Spectral gap of a quantum graph with 13 vertices and 19 wires

The wires are AB, AH, BC, CK, EG, GK, HI, JK of length 1; AD, BE, CF, DF, HJ, IM, JL of length 2; DG, EL, FH, IL of length 3. The Hamiltonian is −d²/dx², with ψ continuous and outgoing slopes that add up to zero at each vertex, so λ₁ = 0. Bound the gap λ₂. Which wire's length matters most?

Bounds are rounded outwards (lower ones down, upper ones up). Percentages and ratios come from the printed bounds.

Cutting IM disconnects the graph, so rearrangement compares it only with an interval of the same length 34 (Nicaise): λ₂ ≥ π²/1156 ≥ 0.00853.

From above, take ψ linear on each wire, with A = −2, B = −3, C = −3, D = −6, E = −2, F = −5, G = −3, H = 2, I = 8, J = 1, K = −2, L = 5, M = 12.

wire | ℓ | ∫ψ′² | ∫ψ | ∫ψ²
AB | 1 | 1 | −5/2 | 19/3
AD | 2 | 8 | −8 | 104/3
AH | 1 | 16 | 0 | 4/3
BC | 1 | 0 | −3 | 9
BE | 2 | 1/2 | −5 | 38/3
CF | 2 | 2 | −8 | 98/3
CK | 1 | 1 | −5/2 | 19/3
DF | 2 | 1/2 | −11 | 182/3
DG | 3 | 3 | −27/2 | 63
EG | 1 | 1 | −5/2 | 19/3
EL | 3 | 49/3 | 9/2 | 19
FH | 3 | 49/3 | −9/2 | 19
GK | 1 | 1 | −5/2 | 19/3
HI | 1 | 36 | 5 | 28
HJ | 2 | 1/2 | 3 | 14/3
IL | 3 | 3 | 39/2 | 129
IM | 2 | 8 | 20 | 608/3
JK | 1 | 9 | −1/2 | 1
JL | 2 | 8 | 6 | 62/3
all | 34 | 787/6 | −11/2 | 1990/3

With its mean removed, λ₂ ≤ (787/6)/(1990/3 − (−11/2)²/34) = 53516/270277 ≤ 0.1981.

On all such functions, ∫ψ′² − 0.18∫ψ² has the diagonal (2.26, 2.26, 2.26, 0.9133, 1.473, 0.9133, 2.033, 2.413, 1.473, 1.7, 2.82, 0.6867, 0.38) and the off-diagonals −1.03 for ℓ = 1, −0.56 for ℓ = 2 and −0.4233 for ℓ = 3. Of its pivots 2.26, 1.79, 1.67, 0.725, 1.22, 0.181, −0.770, 8.70, 1.35, 1.66, 2.59, 0.413, 0.063, one is negative, so these functions' gap exceeds 0.18. The rest of a general ψ vanishes at the vertices, adds its energy without a cross term, and costs at least π²/9. By Cauchy–Schwarz, 1/λ₂ ≤ 1/0.18 + 9/π², so λ₂ ≥ 0.1546. Dividing the wires into equal elements, the same two arguments give:

length | nodes | lower | upper | width/upper | time
1 | 28 | 0.1798 | 0.1832 | 1.9% | 3 ms
1/2 | 62 | 0.18027 | 0.18111 | 0.46% | 5 ms
1/4 | 130 | 0.18038 | 0.18060 | 0.12% | 10 ms
1/8 | 266 | 0.180414 | 0.180466 | 0.029% | 60 ms

On a wire of length ℓ, a solution of energy k² is fixed by its end values, which allows an exact count. The number of levels below k² is Σ⌊kℓ/π⌋ plus the number of negative Gaussian pivots of the vertex matrix with diagonal Σ cot kℓ and off-diagonals −1/sin kℓ.

Here every kℓ is below π, so only the pivots count.

k | pivots, A to M | count
0.42476 | 5.30, 4.19, 3.90, 1.61, 2.78, 0.208, −7.99, 12.1, 2.91, 3.80, 5.47, 0.681, 2.9×10⁻⁵ | 1
0.42477 | 5.30, 4.19, 3.90, 1.61, 2.78, 0.208, −8.00, 12.1, 2.91, 3.80, 5.46, 0.681, −8.8×10⁻⁵ | 2

The count alone gives 0.1804210 ≤ λ₂ ≤ 0.1804296, and its lower bound is 21 times the first one.

Shortening a wire cannot lower λ₂. Here each in turn loses a length of 1/2.

wire | trial ψ at its vertices | new λ₂ ≥ | new λ₂ ≤ | change of midpoint
EL | −2, 5 | 0.18544 | 0.18545 | +2.8%
FH | −5, 2 | 0.18493 | 0.18494 | +2.5%
HI | 2, 8 | 0.20635 | 0.20636 | +14%
AD | −2, −6 | 0.18539 | 0.18540 | +2.8%
AH | −2, 2 | 0.19085 | 0.19086 | +5.8%
IM | 8, 12 | 0.19270 | 0.19271 | +6.8%
JL | 1, 5 | 0.18502 | 0.18503 | +2.5%
DG | −6, −3 | 0.18447 | 0.18448 | +2.2%
IL | 8, 5 | 0.18857 | 0.18858 | +4.5%
JK | 1, −2 | 0.18795 | 0.18796 | +4.2%
CF | −3, −5 | 0.18310 | 0.18311 | +1.5%
AB | −2, −3 | 0.18154 | 0.18155 | +0.62%
BE | −3, −2 | 0.18130 | 0.18131 | +0.49%
CK | −3, −2 | 0.18286 | 0.18287 | +1.4%
DF | −6, −5 | 0.18449 | 0.18450 | +2.3%
EG | −2, −3 | 0.18260 | 0.18261 | +1.2%
GK | −3, −2 | 0.18201 | 0.18202 | +0.88%
HJ | 2, 1 | 0.18083 | 0.18084 | +0.23%
BC | −3, −3 | 0.18173 | 0.18174 | +0.73%

Among these, the largest rise is 14%, for HI.